Raising a lower bound one three-body moment at a time: 5 electrons in 5 orbitals of ScC at 3.30 Å, with one electron removed

ScC, with its nuclei 3.30 Å apart along z. We keep 5 electrons in 5 localized ROHF/def2-TZVP orbitals of the quartet, and freeze the other 22. Filled in the mean field: 1 = s(C). Half filled: 2 = dz²(Sc), 3 = px(C), 4 = py(C). Empty: 5 = pz(C).

Let a_p and b_p remove an up and a down electron from orbital p, and E_pq = a_p†a_q + b_p†b_q. Then H = Σ h_pq E_pq + ½ Σ (pq|rs) (E_pq E_rs − δ_qr E_ps) is defined by these rounded integrals, with h_pq = h_qp and (pq|rs) = (qp|rs) = (rs|pq). Any others are set to zero. That can drop small repulsion integrals, apart from their mean field, which we add to h. With that and the rounding, this H is only a model of the active space. Energies are in millihartree.
h11 = −2406, h22 = −1020, h33 = −2043, h44 = −2043, h55 = −2032, h12 = 31, h15 = 26, h25 = 122
(11|11) = 569, (11|22) = 169, (11|33) = 547, (11|44) = 547, (11|55) = 545, (22|22) = 579, (22|33) = 166, (22|44) = 166, (22|55) = 187, (33|33) = 567, (33|44) = 510, (33|55) = 508, (44|44) = 567, (44|55) = 508, (55|55) = 564
(12|12) = 2, (13|13) = 113, (14|14) = 113, (15|15) = 111, (25|25) = 10, (34|34) = 29, (35|35) = 28, (45|45) = 28
(11|12) = −15, (11|15) = 2, (11|25) = −37, (22|12) = 12, (22|15) = −24, (22|25) = 49, (33|12) = −14, (33|15) = −2, (33|25) = −33, (44|12) = −14, (44|15) = −2, (44|25) = −33, (55|12) = −12, (55|15) = −3, (55|25) = −36
(12|15) = −12, (12|25) = 2, (13|23) = −5, (13|35) = −2, (14|24) = −5, (14|45) = −2, (15|25) = −4, (23|35) = −3, (24|45) = −3

Here we take one electron away, and keep the same orbitals and geometry.

E₀ is the lowest energy of this finite-basis H for N↑ = 3 up and N↓ = 1 down electrons. Write u_p = a_p†a_p and d_p = b_p†b_p for the occupations. ⟨H⟩ is linear in the moments, the expectation values of normal-ordered products, which make up the reduced density matrices (RDMs). As H is real, we can take the state to be real, so that a product and its adjoint have the same moment. Minimizing ⟨H⟩ over all values of the moments that meet a chosen set of necessary conditions is a semidefinite program, and gives a lower bound (the variational 2-RDM method, or bootstrap).

The N-representability conditions that we impose are:
- Sum rules: ⟨(N↑ − 3)X⟩ = ⟨(N↓ − 1)X⟩ = 0, where X is 1, a_p†a_q or b_p†b_q.
- Products of occupations have the moments of some probability distribution over determinants. Any other moment has the box bounds ±0.5.
- The square O†O has ⟨O†O⟩ ≥ 0 for every real combination O of the operators in a chosen basis, so that their moment matrix ⟨A†B⟩ is positive semidefinite. It has a block for each way of changing N↑ and N↓: a†a (with b†b and 1), a†b, b†a, aa, ba, bb, a†a†, a†b†, b†b†, a, b, a† and b†. Complete blocks give the P (pair), Q (hole pair) and G (particle–hole) conditions.

This H is small enough to diagonalize, so we do that first. To make a trial state, we take the main kets of the exact lowest state, and optimize and round their amplitudes. This trial state, which we don't normalize, gives an upper bound. In its kets, pq creates the singlet pair a_p†b_q† + a_q†b_p†, pp creates a_p†b_p†, and a lone p creates a_p†.
ψ = 100|11 3 5⟩ + 50|11 2 3⟩ − 15|44 3 5⟩ − 7|44 2 3⟩ − 7|55 1 3⟩ − 5|55 2 3⟩ + 4|25 1 3⟩ + 2|35 1 2⟩
Its energy is U ≈ −5911.321, and its correlation energy, counted from the determinant of its most occupied natural orbitals, is 18.6. The orbitals hold 1.95, 0.20, 1.00, 0.04 and 0.81 electrons. By the gap we mean U minus the lower bound, and by a gain or loss a rise or fall of the lower bound.

Let T be a product that moves one or two electrons, and let Π project on a pattern of occupations of some spin orbitals that T leaves alone, its spectators. The Cauchy–Schwarz inequality gives |⟨ΠT⟩| ≤ √(⟨ΠT†T⟩⟨ΠTT†⟩), which is the condition from a 2×2 moment matrix. For T = a1†a2, say, T†T = u2(1 − u1) and TT† = u1(1 − u2). So the right side has the probabilities of the determinants that ΠT acts on and leads to, and our distribution gives both. With one spectator for a T that moves two electrons, or two for a T that moves one, the left sides for all the patterns share a single new three-body moment z: the average of T times the spectators' occupations. Each confines z to an interval, and if the intervals don't meet, the minimizer is ruled out.

We start with these operators in the basis:
Complete blocks: a†a, a†b, b†a
The bound is then −5914.092.

At each step we add one three-body moment with its inequalities. A candidate's conflict is the highest lower end of its intervals minus the lowest upper end, which is never positive in a true state. We work it out for every new moment whose patterns can all occur. Where it is positive, we shortlist the moments with the largest conflicts, the best by a cheap score that uses ψ, and a few at random. We try each candidate by solving again, and keep the best. Those that we show or work through are picked afterwards: the winner, and a random sample of the others. Choices are made before rounding, and ties or very near ties are broken arbitrarily. Gains, losses and computed bounds follow from the rounded gaps, so a very small gain or loss shows as zero. Moments, matrix entries, weights and other diagnostics are each rounded from unrounded values, so they can disagree in the last digits, or show as zero when small. Numbers are computed in floating point unless they are called proved. Proved bounds are rounded outwards, and the windows between them come from the printed numbers, as do percentages. By the minimizer we mean the optimal moments, taken near their analytic centre if they aren't unique.

Step 1. The gap is 2.771. We try 15 candidates, and show 8.
The minimizer's likeliest determinants have these probabilities (and in ψ): u1u3u5d1 0.36 (0.78), u1u4u5d1 0.36 (0.0000), u1u2u3d1 0.11 (0.19), u1u2u4d1 0.11 (0.0000), u1u3u4d1 0.021 (0.0000), u2u4u5d3 0.011 (0.0000), u2u3u5d4 0.011 (0.0000).
Take T = a1†b1†b5a2 and z = ⟨u4T⟩. The minimizer has ⟨T⟩ = −0.0595 (−0.039 in ψ; coefficient −24 in ⟨H⟩, counting every term with this moment).
For u4 = 1, |z| ≤ √(0.00481 × 0.3785) = 0.0427.
For u4 = 0, |⟨T⟩ − z| ≤ √(0 × 0.36) = 0.0000, so −0.0595 ≤ z ≤ −0.0595.
The conflict is 0.0168, and adding z gains 0.024.
Other candidates:
T | spectators | conflict | gain
a1†b1†b3a3 | u2 | 0.056 | 1.064
a1†b1†b3a3 | u5 | 0.056 | 1.064
a1†b1†b4a4 | u5 | 0.056 | 1.064
a1†b1†b5a5 | u2 | 0.033 | 0.371
a1†b1†b5a5 | u3 | 0.026 | 0.237
a1†b1†b5a5 | u4 | 0.026 | 0.237
a1†b5†b4a4 | u2 | 0.0036 | 0.288
We keep T = a1†b1†b3a3 with spectator u2.

Step 2. The gap is 1.707. We try 14 candidates, and show 10.
(a) Take T = a1†a2 and z = ⟨u3d2T⟩. The minimizer has ⟨T⟩ = 0.011 (0.003 in ψ; coefficient 62 in ⟨H⟩), ⟨u3T⟩ = −0.025 (0.003 in ψ; coefficient −18 in ⟨H⟩) and ⟨d2T⟩ = 0.000 (0.0000 in ψ; coefficient 24 in ⟨H⟩).
For u3 = 1 and d2 = 1, |z| ≤ √(0 × 0.0020) = 0.000.
For u3 = 1 and d2 = 0, |⟨u3T⟩ − z| ≤ √(0.0177 × 0.362) = 0.080, so −0.105 ≤ z ≤ 0.055.
For u3 = 0 and d2 = 1, |⟨d2T⟩ − z| ≤ √(0 × 0.00043) = 0.000, so 0.000 ≤ z ≤ 0.000.
For u3 = 0 and d2 = 0, |⟨T⟩ − ⟨u3T⟩ − ⟨d2T⟩ + z| ≤ √(0 × 0.39) = 0.000, so −0.036 ≤ z ≤ −0.036.
The conflict is 0.036, and adding z gains 0.059.
(b) Take T = a1†b1†b4a4 and z = ⟨u3T⟩. The minimizer has ⟨T⟩ = −0.069 (−0.14 in ψ; coefficient 226 in ⟨H⟩).
For u3 = 1, |z| ≤ √(0.00029 × 0.44) = 0.011.
For u3 = 0, |⟨T⟩ − z| ≤ √(0 × 0) = 0.000, so −0.069 ≤ z ≤ −0.069.
The conflict is 0.058, and adding z gains 0.876.
Other candidates:
T | spectators | conflict | gain
a1†a2 | u3, d1 | 0.036 | 0.049
a1†a2 | u3, d3 | 0.036 | 0.047
a1†a2 | u3, d5 | 0.036 | 0.056
a1†b1†b4a4 | u5 | 0.057 | 0.870
a1†b1†b5a2 | u5 | 0.047 | 0.084
a1†b1†b5a5 | u2 | 0.027 | 0.138
a1†b1†b5a5 | u3 | 0.020 | 0.085
a1†b1†b5a5 | u4 | 0.019 | 0.105
We keep T = a1†b1†b4a4 with spectator u3.

Step 3. The gap is 0.831. We try 15 candidates, and show 10.
(a) Take T = a1†b1†b5a2 and z = ⟨u5T⟩. The minimizer has ⟨T⟩ = −0.049 (−0.039 in ψ; coefficient −24 in ⟨H⟩).
For u5 = 1, |z| ≤ √(0.00046 × 0.75) = 0.019.
For u5 = 0, |⟨T⟩ − z| ≤ √(0.0030 × 0.0079) = 0.005, so −0.054 ≤ z ≤ −0.044.
The conflict is 0.025, and adding z gains 0.032.
(b) Take T = a2†b3†b1a3 and z = ⟨u4T⟩. The minimizer has ⟨T⟩ = 0.0155 (0.01554 in ψ; coefficient −10 in ⟨H⟩).
For u4 = 1, |z| ≤ √(0.0079 × 0) = 0.0000.
For u4 = 0, |⟨T⟩ − z| ≤ √(0.37 × 0) = 0.0000, so 0.0155 ≤ z ≤ 0.0155.
The conflict is 0.0155, and adding z gains 0.015.
Other candidates:
T | spectators | conflict | gain
a1†a2 | u5, d1 | 0.0075 | 0.001
a2†a5 | u1, d1 | 0.0010 | 0.007
b1†b2 | u1, u5 | 0.0071 | 0.041
a1†b1†b5a5 | u2 | 0.018 | 0.048
a1†b1†b5a5 | u3 | 0.020 | 0.044
a1†b1†b5a5 | u4 | 0.020 | 0.044
a2†b1†b2a5 | u4 | 0.0038 | 0.041
a3†b3†b4a4 | u1 | 0.00047 | 0.002
We keep T = a1†b1†b5a5 with spectator u2.

Step 4. The gap is 0.783. We try 15 candidates, and show 11.
The minimizer's likeliest determinants have these probabilities (and in ψ): u1u3u5d1 0.38 (0.78), u1u4u5d1 0.38 (0.0000), u1u2u4d1 0.10 (0.0000), u1u2u3d1 0.10 (0.19), u3u4u5d3 0.0084 (0.0000), u3u4u5d4 0.0082 (0.017), u1u3u4d1 0.0056 (0.0000).
Take T = a2†b4†b1a4 and z = ⟨u5T⟩. The minimizer has ⟨T⟩ = 0.0180 (0.000 in ψ; coefficient −10 in ⟨H⟩).
For u5 = 1, |z| ≤ √(0.38 × 0.0000013) = 0.0007.
For u5 = 0, |⟨T⟩ − z| ≤ √(0.0056 × 0) = 0.0000, so 0.0180 ≤ z ≤ 0.0180.
The conflict is 0.0173, and adding z gains 0.049.
Other candidates:
T | spectators | conflict | gain
a1†a2 | u5, d1 | 0.0087 | 0.005
a1†a2 | u5, d5 | 0.0091 | 0.104
b1†b5 | u1, u3 | 0.013 | 0.007
b1†b5 | u1, u5 | 0.028 | 0.245
b1†b5 | u2, u5 | 0.026 | 0.210
a2†b3†b1a3 | u4 | 0.018 | 0.051
a2†b3†b1a3 | u5 | 0.017 | 0.051
a2†b4†b1a4 | u3 | 0.018 | 0.049
a1†b5†b1a5 | u4 | 0.0015 | 0.028
a1†b5†b4a4 | u3 | 0.0022 | 0.007
We keep T = b1†b5 with spectators u1 and u5.

Step 5. The gap is 0.538. We try 14 candidates, and show 6.
(a) Take T = b1†b5 and z = ⟨u2u5T⟩. The minimizer has ⟨T⟩ = −0.0635 (−0.0622 in ψ; coefficient 52 in ⟨H⟩), ⟨u2T⟩ = −0.0087 (−0.0078 in ψ; coefficient −48 in ⟨H⟩) and ⟨u5T⟩ = −0.0549 (−0.0544 in ψ; coefficient −6 in ⟨H⟩).
For u2 = 1 and u5 = 1, |z| ≤ √(0.0025 × 0) = 0.0000.
For u2 = 1 and u5 = 0, |⟨u2T⟩ − z| ≤ √(0.0000011 × 0.20) = 0.0005, so −0.0092 ≤ z ≤ −0.0082.
For u2 = 0 and u5 = 1, |⟨u5T⟩ − z| ≤ √(0.003922 × 0.765) = 0.0548, so −0.1097 ≤ z ≤ −0.0001.
For u2 = 0 and u5 = 0, |⟨T⟩ − ⟨u2T⟩ − ⟨u5T⟩ + z| ≤ √(0.00044 × 0.0017) = 0.0009, so −0.0010 ≤ z ≤ 0.0008.
The conflict is 0.0082, and adding z gains 0.015.
(b) Take T = a2†b3†b1a3 and z = ⟨u4T⟩. The minimizer has ⟨T⟩ = 0.0135 (0.0155 in ψ; coefficient −10 in ⟨H⟩).
For u4 = 1, |z| ≤ √(0.0018 × 0.00028) = 0.0007.
For u4 = 0, |⟨T⟩ − z| ≤ √(0.40 × 0) = 0.0000, so 0.0135 ≤ z ≤ 0.0135.
The conflict is 0.0128, and adding z gains 0.018.
Other candidates:
T | spectators | conflict | gain
b1†b5 | u1, u2 | 0.0083 | 0.015
a2†b3†b1a3 | u5 | 0.013 | 0.018
a2†b4†b1a4 | u3 | 0.013 | 0.018
a2†b5†b1a5 | u4 | 0.016 | 0.015
We keep T = a2†b3†b1a3 with spectator u4.

Step 6. The gap is 0.520. We try 15 candidates, and show 11.
Take T = a2†b5†b1a5 and z = ⟨u4T⟩. The minimizer has ⟨T⟩ = 0.0162 (0.0155 in ψ; coefficient −8 in ⟨H⟩).
For u4 = 1, |z| ≤ √(0.39 × 0.0000016) = 0.0008.
For u4 = 0, |⟨T⟩ − z| ≤ √(0.37 × 0) = 0.0000, so 0.0162 ≤ z ≤ 0.0162.
The conflict is 0.0154, and adding z gains 0.015.
Other candidates:
T | spectators | conflict | gain
a1†a2 | u5, d1 | 0.0051 | 0.001
a1†a2 | u5, d5 | 0.0037 | 0.001
b1†b5 | u1, u2 | 0.0081 | 0.015
b1†b5 | u1, u3 | 0.0038 | 0.000
b1†b5 | u2, u5 | 0.0079 | 0.015
a3†b3†b2a5 | u2 | 0.00035 | 0.004
a2†b4†b1a4 | u1 | 0.0094 | 0.008
a4†b4†b1a5 | u2 | 0.0038 | 0.003
a1†b5†b2a2 | u5 | 0.00048 | 0.019
a2†b5†b1a5 | u3 | 0.015 | 0.015
We keep T = a1†b5†b2a2 with spectator u5.

Step 7. The gap is 0.501. We try 15 candidates, and show 8.
The minimizer's likeliest determinants have these probabilities (and in ψ): u1u4u5d1 0.39 (0.0000), u1u3u5d1 0.37 (0.78), u1u2u4d1 0.10 (0.0000), u1u2u3d1 0.10 (0.19), u3u4u5d3 0.0087 (0.0000), u3u4u5d4 0.0066 (0.017), u2u3u4d4 0.0038 (0.0038).
Take T = a2†a5 and z = ⟨u1d5T⟩. The minimizer has ⟨T⟩ = −0.40304 (−0.398 in ψ; coefficient 244 in ⟨H⟩), ⟨u1T⟩ = −0.39526 (−0.390 in ψ; coefficient −50 in ⟨H⟩) and ⟨d5T⟩ = −0.00099 (−0.00109 in ψ; coefficient −72 in ⟨H⟩).
For u1 = 1 and d5 = 1, |z| ≤ √(0.0039 × 0) = 0.00000.
For u1 = 1 and d5 = 0, |⟨u1T⟩ − z| ≤ √(0.7663 × 0.2019) = 0.39334, so −0.78860 ≤ z ≤ −0.00192.
For u1 = 0 and d5 = 1, |⟨d5T⟩ − z| ≤ √(0.000044 × 0.0000017) = 0.00001, so −0.00100 ≤ z ≤ −0.00098.
For u1 = 0 and d5 = 0, |⟨T⟩ − ⟨u1T⟩ − ⟨d5T⟩ + z| ≤ √(0.01529 × 0.006365) = 0.00987, so −0.00308 ≤ z ≤ 0.01666.
The conflict is 0.00192, and adding z gains 0.017.
Other candidates:
T | spectators | conflict | gain
a1†a5 | u3, d5 | 0.0029 | 0.000
a2†a5 | u1, d3 | 0.0010 | 0.004
a2†b4†b1a4 | u1 | 0.0095 | 0.007
a2†b4†b1a4 | u3 | 0.0094 | 0.014
a2†b5†b1a5 | u3 | 0.016 | 0.016
a2†b5†b1a5 | u4 | 0.016 | 0.016
a3†b5†b3a5 | u2 | 0.00033 | 0.004
We keep T = a2†a5 with spectators u1 and d5.

Step 8. The gap is 0.484. We try 15 candidates, and show 10.
(a) Take T = b1†b2 and z = ⟨u2u5T⟩. The minimizer has ⟨T⟩ = 0.0297 (0.0311 in ψ; coefficient 62 in ⟨H⟩), ⟨u2T⟩ = −0.0032 (0.0000 in ψ; coefficient 24 in ⟨H⟩) and ⟨u5T⟩ = 0.0326 (0.0311 in ψ; coefficient −24 in ⟨H⟩).
For u2 = 1 and u5 = 1, |z| ≤ √(0.000010 × 0) = 0.0000.
For u2 = 1 and u5 = 0, |⟨u2T⟩ − z| ≤ √(0.00000059 × 0.20) = 0.0003, so −0.0035 ≤ z ≤ −0.0029.
For u2 = 0 and u5 = 1, |⟨u5T⟩ − z| ≤ √(0.001297 × 0.765) = 0.0315, so 0.0011 ≤ z ≤ 0.0641.
For u2 = 0 and u5 = 0, |⟨T⟩ − ⟨u2T⟩ − ⟨u5T⟩ + z| ≤ √(0.00030 × 0.0023) = 0.0008, so −0.0011 ≤ z ≤ 0.0005.
The conflict is 0.0040, and adding z gains 0.006.
(b) Take T = a2†b4†b1a4 and z = ⟨u1T⟩. The minimizer has ⟨T⟩ = 0.0139 (0.000 in ψ; coefficient −10 in ⟨H⟩).
For u1 = 1, |z| ≤ √(0.41 × 0.0000239) = 0.0031.
For u1 = 0, |⟨T⟩ − z| ≤ √(0.000033 × 0.0000013) = 0.0000, so 0.0139 ≤ z ≤ 0.0139.
The conflict is 0.0108, and adding z gains 0.011.
Other candidates:
T | spectators | conflict | gain
a1†a2 | u5, d1 | 0.0047 | 0.000
a1†a5 | u2, d1 | 0.0030 | 0.002
a1†a5 | u3, d1 | 0.0028 | 0.000
b1†b2 | u1, u2 | 0.0032 | 0.008
a2†b2†b1a5 | u1 | 0.0058 | 0.006
a2†b4†b1a4 | u3 | 0.011 | 0.020
a2†b5†b1a5 | u3 | 0.0066 | 0.006
a2†b5†b1a5 | u4 | 0.0056 | 0.006
We keep T = a2†b4†b1a4 with spectator u3.

Step 9. The gap is 0.464. We try 16 candidates, and show 7.
(a) Take T = a1†a5 and z = ⟨u3d3T⟩. The minimizer has ⟨T⟩ = 0.00136 (0.0008 in ψ; coefficient 52 in ⟨H⟩), ⟨u3T⟩ = −0.00152 (0.0008 in ψ; coefficient 0 in ⟨H⟩) and ⟨d3T⟩ = −0.00065 (0.0000 in ψ; coefficient −4 in ⟨H⟩).
For u3 = 1 and d3 = 1, |z| ≤ √(0.0079 × 0) = 0.00000.
For u3 = 1 and d3 = 0, |⟨u3T⟩ − z| ≤ √(0.009428 × 0.1089) = 0.03204, so −0.03356 ≤ z ≤ 0.03052.
For u3 = 0 and d3 = 1, |⟨d3T⟩ − z| ≤ √(0 × 0.000012) = 0.00000, so −0.00065 ≤ z ≤ −0.00065.
For u3 = 0 and d3 = 0, |⟨T⟩ − ⟨u3T⟩ − ⟨d3T⟩ + z| ≤ √(0.0004213 × 0.0963) = 0.00637, so −0.00990 ≤ z ≤ 0.00284.
The conflict is 0.00065, and adding z gains 0.004.
(b) Take T = b1†b2 and z = ⟨u1u2T⟩. The minimizer has ⟨T⟩ = 0.0296 (0.0311 in ψ; coefficient 62 in ⟨H⟩), ⟨u1T⟩ = 0.0296 (0.0311 in ψ; coefficient −30 in ⟨H⟩) and ⟨u2T⟩ = −0.0032 (0.0000 in ψ; coefficient 24 in ⟨H⟩).
For u1 = 1 and u2 = 1, |z| ≤ √(0 × 0.20) = 0.0000.
For u1 = 1 and u2 = 0, |⟨u1T⟩ − z| ≤ √(0.001678 × 0.767) = 0.0359, so −0.0063 ≤ z ≤ 0.0655.
For u1 = 0 and u2 = 1, |⟨u2T⟩ − z| ≤ √(0.000010 × 0.00011) = 0.0000, so −0.0032 ≤ z ≤ −0.0032.
For u1 = 0 and u2 = 0, |⟨T⟩ − ⟨u1T⟩ − ⟨u2T⟩ + z| ≤ √(0.0000021 × 0.000020) = 0.0000, so −0.0032 ≤ z ≤ −0.0032.
The conflict is 0.0032, and adding z gains 0.008.
Other candidates:
T | spectators | conflict | gain
b1†b2 | u2, u5 | 0.0038 | 0.006
b1†b2 | u4, u5 | 0.0030 | 0.005
a4†b4†b1a5 | u2 | 0.0048 | 0.004
a2†b5†b1a5 | u3 | 0.0058 | 0.007
a2†b5†b1a5 | u4 | 0.0050 | 0.007
We keep T = b1†b2 with spectators u1 and u2.

Step 10. The gap is 0.456. We try 15 candidates, and show 10.
The minimizer's likeliest determinants have these probabilities (and in ψ): u1u3u5d1 0.41 (0.78), u1u4u5d1 0.36 (0.0000), u1u2u3d1 0.11 (0.19), u1u2u4d1 0.10 (0.0000), u3u4u5d3 0.0079 (0.0000), u3u4u5d4 0.0075 (0.017), u2u3u4d4 0.0040 (0.0038).
(a) Take T = a1†a5 and z = ⟨u2d1T⟩. The minimizer has ⟨T⟩ = 0.0017 (0.0008 in ψ; coefficient 52 in ⟨H⟩), ⟨u2T⟩ = 0.0034 (0.0008 in ψ; coefficient −52 in ⟨H⟩) and ⟨d1T⟩ = 0.0021 (0.0000 in ψ; coefficient 4 in ⟨H⟩).
For u2 = 1 and d1 = 1, |z| ≤ √(0 × 0.20) = 0.0000.
For u2 = 1 and d1 = 0, |⟨u2T⟩ − z| ≤ √(0.0024 × 0.00025) = 0.0008, so 0.0026 ≤ z ≤ 0.0042.
For u2 = 0 and d1 = 1, |⟨d1T⟩ − z| ≤ √(0.000024 × 0.0016) = 0.0002, so 0.0019 ≤ z ≤ 0.0023.
For u2 = 0 and d1 = 0, |⟨T⟩ − ⟨u2T⟩ − ⟨d1T⟩ + z| ≤ √(0.0154 × 0.00048) = 0.0027, so 0.0011 ≤ z ≤ 0.0065.
The conflict is 0.0026, and adding z gains 0.003.
(b) Take T = a2†b2†b3a3 and z = ⟨u1T⟩. The minimizer has ⟨T⟩ = 0.00103 (0.0000 in ψ; coefficient 0 in ⟨H⟩).
For u1 = 1, |z| ≤ √(0 × 0.00000000015) = 0.00000.
For u1 = 0, |⟨T⟩ − z| ≤ √(0.0079 × 0.0000050) = 0.00020, so 0.00083 ≤ z ≤ 0.00123.
The conflict is 0.00083, and adding z gains 0.005.
Other candidates:
T | spectators | conflict | gain
a1†a2 | u3, d1 | 0.0036 | 0.000
a1†a5 | u3, d1 | 0.0027 | 0.000
a2†a5 | u4, d4 | 0.00039 | 0.000
b1†b5 | u1, u4 | 0.0023 | 0.000
b2†b5 | u2, u3 | 0.00041 | 0.030
a3†b3†b1a5 | u1 | 0.0045 | 0.004
a3†b3†b1a5 | u2 | 0.0045 | 0.004
a2†b5†b1a5 | u4 | 0.0052 | 0.007
We keep T = b2†b5 with spectators u2 and u3.

With 10 three-body moments, the bound is −5911.747 and the gap is 0.426. We stop here to keep the program small. This is what each of the earlier moments is now worth:
T | spectators | gain when added | loss if removed now
a1†b1†b3a3 | u2 | 1.064 | 0.460
a1†b1†b4a4 | u3 | 0.876 | 0.446
a1†b1†b5a5 | u2 | 0.048 | 0.259
b1†b5 | u1, u5 | 0.245 | 0.205
a2†b3†b1a3 | u4 | 0.018 | 0.026
a1†b5†b2a2 | u5 | 0.019 | 0.005
a2†a5 | u1, d5 | 0.017 | 0.032
a2†b4†b1a4 | u3 | 0.020 | 0.024
b1†b2 | u1, u2 | 0.008 | 0.016
For comparison, complete P, Q and G conditions with our distribution over determinants but none of these inequalities would leave a gap of 0.259. Adding the T1 and T2 conditions as well, ⟨O†O + OO†⟩ ≥ 0 for every cubic O, would leave 0.076.

The sum-of-squares certificate for the conditions that we chose, rounded to rational numbers and verified in exact arithmetic, proves E₀ ≥ −5911.748.

With the trial state, we have proved −5911.748 ≤ E₀ ≤ −5911.321, a window of 0.427, or 2.3% of ψ's correlation energy. Our earlier diagonalization gave E₀ ≈ −5911.382, so the lower bound is off by 0.366 and the upper by 0.061.